Fermions at fillings 1/3, 4/9 and 2/3 of the lowest Landau level, with V₁ = 1, V₃ = 1, V₅ = 0.5 and V₇ = 0.3

Spin-polarized fermions on the infinite plane are confined to the lowest Landau level, with ν particles per flux quantum. A pair with relative angular momentum m costs Vₘ, with V₁ = 1, V₃ = 1, V₅ = 0.5 and V₇ = 0.3, and all others zero. We bound e, the least energy per particle, in this projected model.

Bounds are rounded outwards: lower ones down, and upper ones (the trial states' energies) up. Gaps and percentages come from the printed numbers.

The guiding centres Rⱼ have a structure factor s = ⟨|Σⱼ exp(ik·Rⱼ)|²⟩/N ≥ 0, averaged over angles and without the mean density's peak. Write x = k² and [f] = ∫s f exp(−x/2) dx. A particle has on average aₘ = 2ν − 2(−1)ᵐ + [Lₘ] ≥ 0 partners of relative angular momentum m, with Laguerre's Lₘ(x). The statistics make aₘ = 0 for even m. Pairs of holes can't be negative in number either, so aₘ ≥ 8 − 4/ν for odd m. With U = L₁ + L₃ + 0.5L₅ + 0.3L₇ = 14/5 − (43/5)x + (143/20)x² − (11/4)x³ + (13/24)x⁴ − (17/300)x⁵ + (7/2400)x⁶ − (1/16800)x⁷, e = ½ΣVₘaₘ = 2.8ν + 2.8 + [U]/2. Since s ≥ 0, any W ≤ U has [W] ≤ [U]. A certificate is a W whose moment the constraints bound from below. Interval arithmetic proves each inequality for all x > 0.

Those are the pair constraints. For three-fermion operators O, ⟨O†O + OO†⟩ ≥ 0 gives matrix conditions on the same unknowns. T2 is for a pair with odd m and a hole with angular momentum j about it, up to some m + j. Its diagonal is aₘ/4 + [ψ] ≥ 1, where ψ = 2(i!/(i + l)!) xˡ Lᵢ⁽ˡ⁾(x)² exp(−x/2), i = min(m, j) and l = |m − j|. T1 is for three particles, up to some total angular momentum, and starts with 3a₁ + a₃ ≥ 16 − 16/(3ν).

ν = 1/3. Use T2 for m = 3 and j = 2, with ψ = (2/3)x(3 − 3x + (1/2)x²)² exp(−x/2). The optimum with pair constraints alone violates it, with a₃/4 + [ψ] = 0.823.
W = −1.712L₀ − 1.068L₂ + 0.455L₃ − 0.555L₄ − 0.331L₆ + 0.143L₇ − 0.048L₈ + 0.008L₁₀ + 0.004L₁₁ + 0.712ψ = −3.104 + 4.236x − 5.759x²/2 + 4.448x³/6 − 0.875x⁴/24 − 2.193x⁵/120 + 2.854x⁶/720 − 2.039x⁷/5040 + 0.972x⁸/40320 − 0.3x⁹/362880 + 0.052x¹⁰/3628800 − 0.004x¹¹/39916800 + 0.712ψ ≤ U

x | 0.5 | 1.3 | 2 | 3.9 | 5.8 | 10 | 15
U | −0.024 | −0.988 | −0.768 | −1.485 | −4.180 | −46.77 | −356
W | −1.128 | −0.989 | −0.831 | −1.488 | −4.182 | −47.00 | −363

So [W] = −7.904 + 6.208ν + 0.277a₃ + 0.143a₇ + 0.004a₁₁ + 0.712(a₃/4 + [ψ] − 1), and e ≥ 56/15 − 1094/375 = 0.816.

ν = 4/9. Use T2 for m = 1 and j = 1, with ψ = 2(1 − x)² exp(−x/2). The optimum with pair constraints alone violates it, with a₁/4 + [ψ] = 0.807.
W = −2.173L₀ + 0.25875L₁ − 1.115L₂ − 0.79L₄ − 0.334L₆ + 0.112L₇ − 0.085L₈ + 0.002L₁₀ + 0.001L₁₁ + 1.035ψ = −4.12325 + 7.00025x − 10.748x²/2 + 10.275x³/6 − 7.08x⁴/24 + 3.446x⁵/120 − 1.048x⁶/720 − 0.002x⁷/5040 + 0.17x⁸/40320 − 0.075x⁹/362880 + 0.013x¹⁰/3628800 − 0.001x¹¹/39916800 + 1.035ψ ≤ U

x | 0.5 | 1.3 | 2 | 5 | 7 | 11 | 15
U | −0.024 | −0.988 | −0.768 | −2.819 | −8.033 | −75.48 | −356
W | −1.367 | −0.988 | −1.051 | −2.823 | −9.107 | −75.55 | −394

So [W] = −8.6985 + 8.2465ν + 0.112a₇ + 0.001a₁₁ + 1.035(a₁/4 + [ψ] − 1), and e ≥ 182/45 − 90601/36000 = 1.52775.

ν = 2/3.
W = −1.71L₀ − 0.83L₂ + 0.41L₃ − 0.43L₄ + 0.27L₅ − 0.12L₆ + 0.3L₇ = −2.11 − 0.58x + 5.02x²/2 − 9.49x³/6 + 9.62x⁴/24 − 5.85x⁵/120 + 1.98x⁶/720 − 0.3x⁷/5040 ≤ U

x | 0.5 | 1 | 1.6 | 4 | 6.8 | 10 | 15.6
U | −0.024 | −0.912 | −0.917 | −1.589 | −7.144 | −46.77 | −452
W | −1.947 | −1.407 | −0.931 | −2.515 | −7.206 | −50.48 | −454

So [W] = −101/30 + 0.41(a₃ − 2) + 0.27(a₅ − 2) + 0.3(a₇ − 2), and e ≥ 14/3 − 101/60 = 179/60.

Upper bounds come from Hartree–Fock states. Uniform occupation gives 2νΣVₘ, and each density wave adds its direct energy less its exchange. Laughlin's 1/p state has aₘ = 0 for m < p, so its energy is at most the largest that the constraints then allow.

State | ν = 1/3 | ν = 4/9 | ν = 2/3
uniform occupation | 1.867 | 2.489 | 3.734
stripes | 1.296 (period 6.1) | 1.962 (period 6.1) | 3.448 (period 6.1)
triangular Wigner crystal | 1.587 | 2.270 | 3.594 (of holes)
triangular crystal of 2-particle bubbles | 1.222 | 2.074 | 3.411 (of holes)
triangular crystal of 3-particle bubbles | 1.309 | 1.975 | 3.455 (of holes)
triangular crystal of 4-particle bubbles | 1.556 | 2.044 | 3.578 (of holes)
Laughlin fluid | 2.144 (1/3) | – | –
domains of Laughlin's 1/3 and 2/3 | – | 3.008 | 3.872

Optimized lower bounds follow, first from the pair constraints up to a given m, and last with one group of them left out.

Constraints | ν = 1/3 | ν = 4/9 | ν = 2/3 | Time
m ≤ 7 | 0.384 | 1.059 | 2.992 | 0.03 s
m ≤ 11 | 0.750 | 1.448 | 3.175 | 0.05 s
m ≤ 15 | 0.765 | 1.454 | 3.182 | 0.07 s
m ≤ 19 | 0.767 | 1.456 | 3.183 | 0.2 s
pairs and T1 to 15 | 0.767 | 1.578 | 3.183 | 0.3 s
pairs and T2 to 4 | 0.788 | 1.540 | 3.194 | 0.1 s
pairs and T2 to 10 | 0.887 | 1.640 | 3.243 | 0.5 s
pairs and T1 to 15 and T2 to 16 | 0.944 | 1.719 | 3.272 | 1.4 s
m ≤ 19 without aₘ ≥ 0 | 0.450 | 1.308 | 3.183 | –
m ≤ 19 without hole pairs | – | – | 3.025 | –

With gaps relative to the best trial energy:
At ν = 1/3, 0.944 ≤ e ≤ 1.222 (23%); T1 and T2 close 39% of the gap that pairs leave.
At ν = 4/9, 1.719 ≤ e ≤ 1.962 (12%); T1 and T2 close 52% of the gap that pairs leave.
At ν = 2/3, 3.272 ≤ e ≤ 3.411 (4.1%); T1 and T2 close 39% of the gap that pairs leave.

The first amplitudes at the relaxations' optima are uncertified, and 0 means under 0.0005.

m | 1 | 3 | 5 | 7
ν = 1/3: aₘ with pair constraints | 1.31 | 0 | 0.45 | 0
with T1 and T2 | 1.20 | 0 | 1.22 | 0.28
in the best trial state | 1.04 | 0.37 | 1.08 | 1.63
ν = 4/9: aₘ with pair constraints | 1.96 | 0 | 1.91 | 0
with T1 and T2 | 1.64 | 0.61 | 1.84 | 0.88
in the best trial state | 1.68 | 1.02 | 1.36 | 1.80
ν = 2/3: aₘ with pair constraints | 2.65 | 2.00 | 2.23 | 2.00
with T1 and T2 | 2.60 | 2.00 | 2.61 | 2.14
in the best trial state | 2.52 | 2.19 | 2.54 | 2.81